Thermal magnetization of the spin-½ transverse-field Ising ferromagnet on the square lattice at T = 5

The infinite square lattice has a site at each integer (x,y). Bonds join sites that differ by (1,0) or (0,1). Each site has Pauli matrices X, Y, Z, and H is the sum of −XᵢXⱼ over bonds and −Zᵢ over sites. Bound ⟨Z₁⟩, where spin 1 is on the site at (0,0), in any equilibrium state at temperature T = 5 that has all of H's symmetries.

Bounds are rounded outwards (lower ones down, upper ones up), unless marked "about". Gaps come from the printed numbers.

In equilibrium no local operator a can lower the free energy, which gives the energy–entropy balance ⟨a†[H,a]⟩/T ≥ ⟨a†a⟩ ln(⟨a†a⟩/⟨aa†⟩). The right side is convex, and so at least its tangent (1 + t)⟨a†a⟩ − c⟨aa†⟩ whenever c ≥ eᵗ.

Number the nearby sites 2 = (1,0), 3 = (−1,0), 4 = (0,1), 5 = (0,−1), 6 = (2,0), 7 = (1,1), 8 = (1,−1). Then [H, X₁] = −2iY₁ and [H, Z₁] = 2iY₁X₂ + 2iY₁X₃ + 2iY₁X₄ + 2iY₁X₅, and so on. Symmetry, with complex conjugation, reduces the averages needed below to m₁ = ⟨Z₁⟩, m₂ = ⟨X₁X₂⟩, m₃ = ⟨Y₁Y₂⟩, m₄ = ⟨Z₁Z₂⟩, m₅ = ⟨X₂X₃⟩, m₆ = ⟨X₂X₄⟩, m₇ = ⟨Z₁X₂X₃⟩ and m₈ = ⟨Z₁X₂X₄⟩. Each inequality is scaled to whole numbers.

For a lower bound:
a = X₂ has ⟨a†a⟩ = 1, ⟨aa†⟩ = 1 and ⟨a†[H,a]⟩ = 2m₁, and with t = 0, c = 1 gives m₁ ≥ 0.
So m₁ ≥ 0.

For an upper bound:
a = X₁X₂ + Y₁Y₂ + Z₁Z₂ has ⟨a†a⟩ = 3 − 2m₂ − 2m₃ − 2m₄, ⟨aa†⟩ = 3 − 2m₂ − 2m₃ − 2m₄ and ⟨a†[H,a]⟩ = 24m₂ − 8m₅ − 16m₆, and with t = 0, c = 1 gives 3m₂ − m₅ − 2m₆ ≥ 0.
a = X₂ − iY₂ + X₁ − iY₁ has ⟨a†a⟩ = 4 + 4m₁ + 2m₂ + 2m₃, ⟨aa†⟩ = 4 − 4m₁ + 2m₂ + 2m₃ and ⟨a†[H,a]⟩ = 8 + 4m₁ + 20m₂ + 4m₃ − 4m₄ − 4m₇ − 8m₈, and with t = 1/2, c = 5/3 gives 34 − 178m₁ + 65m₂ + 17m₃ − 12m₄ − 12m₇ − 24m₈ ≥ 0.
a = X₂ − iY₂ − X₁Z₂ has ⟨a†a⟩ = 3 + 2m₁ + 2m₂, ⟨aa†⟩ = 3 − 2m₁ − 2m₂ and ⟨a†[H,a]⟩ = 8 + 8m₁ + 18m₂ + 2m₃ + 4m₅ + 8m₆ + 2m₇ + 4m₈, and with t = 1, c = 11/4 gives 77 − 158m₁ − 118m₂ + 8m₃ + 16m₅ + 32m₆ + 8m₇ + 16m₈ ≥ 0.
a = X₂ − iY₂ − X₁ + iY₁ has ⟨a†a⟩ = 4 + 4m₁ − 2m₂ − 2m₃, ⟨aa†⟩ = 4 − 4m₁ − 2m₂ − 2m₃ and ⟨a†[H,a]⟩ = 8 + 12m₁ + 12m₂ − 4m₃ + 4m₄ + 4m₇ + 8m₈, and with t = 1, c = 11/4 gives 46 − 166m₁ + 9m₂ − 23m₃ + 8m₄ + 8m₇ + 16m₈ ≥ 0.
Stationarity, ⟨[H, X₁Y₂]⟩ = 0, gives −m₁ + m₂ − m₃ − m₇ − 2m₈ = 0.
Added with weights 127, 7, 8, 7, 31, these make 1176 − 3703m₁ − 14m₂ − 9m₃ − 28m₄ + m₅ + 2m₆ + 5m₇ + 10m₈ ≥ 0. As no m exceeds 1 in size, m₁ ≤ 1245/3703, about 0.336.

Imposing this for every a on k connected sites, at 12 equally spaced t up to ±1.1, with stationarity and positive density matrices on k + 1 sites, is a semidefinite program. Gaps are relative to the last interval's midpoint, 0.191.
k | shapes of k sites | unknown averages | m₁ ≥ | m₁ ≤ | gap | time
1 | 1 | 4 | 0.083 | 0.357 | 143% | 0.08 s
2 | 1 | 20 | 0.131 | 0.253 | 64% | 0.2 s
3 | 2 | 127 | 0.146 | 0.236 | 47% | 3 s

At k = 3, the range is [−0.893, 0.893] without the balance inequalities, [0.146, 0.429] with only the negative t, [0.123, 0.236] with only the positive t, and [0.138, 0.237] with four t up to ±0.9. Leaving out stationarity gives [0.141, 0.241]. At other temperatures, with the t spaced to suit, it is [0.046, 0.053] at T = 20, [0.087, 0.111] at T = 10, [0.205, 0.454] at T = 5/2 and [0.209, 0.709] at T = 5/4.